A wire network of five cells at flux 1/12 per square

· · 1 ·
2 2 3 4
2 2 5 ·

Equal digits mark the unit squares of one cell, and thin wires follow the cells' outlines. With f = 1/12 flux quanta per square, bound the lowest eigenvalue λ of (−i d/ds − a)², where a is the vector potential along a wire and junctions are Kirchhoff. In a superconductor, λ sets the Little–Parks shift of Tc.

Bounds are rounded outwards (lower ones down, upper ones up). Percentages come from the printed bounds.

From the picture's lower left corner, the junctions are at A(2, 2), B(3, 2), C(2, 1), D(3, 1), E(2, 0). A ring of length P whose flux is δ from an integer costs at least (2πδ/P)². Share out each wire's kinetic energy among rings:

cells enclosed | wires | P | flux | level | share | share×level ≥
2, 3 | AB AE BD CD CE | 10 | 5/12 | π²/144 | 1/6 | 0.0114
2, 5 | AC AE CD DE | 10 | 5/12 | π²/144 | 1/6 | 0.0114
1, 2, 3 | AB′ AE BD CD CE | 12 | 1/2 | π²/144 | 1/6 | 0.0114
1, 3, 4 | AB′ AC BD′ CD | 8 | 1/4 | π²/256 | 1/3 | 0.0128
2, 3, 4 | AB AE BD′ CD CE | 12 | 1/2 | π²/144 | 1/6 | 0.0114
2, 3, 5 | AB AE BD DE | 10 | 1/2 | π²/100 | 1/3 | 0.0328
1, 3, 4, 5 | AB′ AC BD′ CE DE | 10 | 1/3 | π²/225 | 1/2 | 0.0219

No wire's shares may exceed 1 in all, and each wire collects share×level from every ring through it. The phase θ is for later.

wire | cells beside it | ℓ | θ = 2πf∫x dy | share used | cost per probability
AB | 1, 3 | 1 | 0 | 2/3 | 0.0114 + 0.0114 + 0.0328 = 0.0556
AB′ | 1 | 3 | −π/6 | 1 | 0.0114 + 0.0128 + 0.0219 = 0.0461
AC | 2, 3 | 1 | −π/3 | 1 | 0.0114 + 0.0128 + 0.0219 = 0.0461
AE | 2 | 6 | 0 | 1 | 0.0114 + 0.0114 + 0.0114 + 0.0114 + 0.0328 = 0.0784
BD | 3, 4 | 1 | −π/2 | 2/3 | 0.0114 + 0.0114 + 0.0328 = 0.0556
BD′ | 4 | 3 | −2π/3 | 1 | 0.0128 + 0.0114 + 0.0219 = 0.0461
CD | 3, 5 | 1 | 0 | 1 | 0.0114 + 0.0114 + 0.0114 + 0.0128 + 0.0114 = 0.0584
CE | 2, 5 | 1 | −π/3 | 1 | 0.0114 + 0.0114 + 0.0114 + 0.0219 = 0.0561
DE | 5 | 2 | −π/2 | 1 | 0.0114 + 0.0328 + 0.0219 = 0.0661

The cheapest wire bounds the whole, so λ ≥ 0.0461, set by AB′, AC and BD′. From above, London's trial state has constant modulus. If its phase winds (0, 0, 0, 0, 0) times around the cells, its loop currents 2πj obey Kirchhoff's equations, with lengths as resistances and winding − flux as the source:

4j₁ − j₃ = −1/12
8j₂ − j₃ − j₅ = −1/3
−j₁ − j₂ + 4j₃ − j₄ − j₅ = −1/12
−j₃ + 4j₄ = −1/12
−j₂ − j₃ + 4j₅ = −1/12

Thus j ≈ (−0.037478, −0.056437, −0.066578, −0.037478, −0.051587), and Σj×(right side) ≈ 0.034906. Times 4π², over the total length 19, this gives λ ≤ 0.07253. The windings (0, 1, 0, 0, 0) give the next-lowest value, 0.1239.

Solving on each wire gives an exact count. The levels below k² number Σ⌊kℓ/π⌋ plus the negative pivots of the Hermitian matrix with diagonal Σ cot kℓ and off-diagonals −Σexp(iθ)/sin kℓ.

Here every kℓ is below π, so only the pivots count.

k | pivots, A to E | count
0.2559 | 8.72, 6.56, 8.81, 2.89, 0.00044 | 0
0.256 | 8.71, 6.55, 8.81, 2.88, −0.0037 | 1

The count gives 0.065484 ≤ λ ≤ 0.065536. The rings reach 70% of that upper bound, and London's exceeds it by 11%.

The three methods at this and other fields:

flux f | rings' bound, best shares | λ | London's bound | windings
1/12 | 0.0479 | 0.065484 to 0.065536 | 0.0726 | (0, 0, 0, 0, 0)
1/6 | 0.0498 | 0.0951 to 0.0952 | 0.107 | (0, 1, 0, 0, 0)
1/4 | 0.0779 | 0.128 to 0.129 | 0.235 | (0, 1, 0, 0, 0)
1/3 | 0.0636 | 0.164 to 0.165 | 0.303 | (0, 1, 1, 0, 0)
5/12 | 0.0906 | 0.168 to 0.169 | 0.350 | (0, 2, 1, 0, 0)
1/2 | 0.0986 | 0.146 to 0.147 | 0.402 | (0, 2, 1, 0, 0)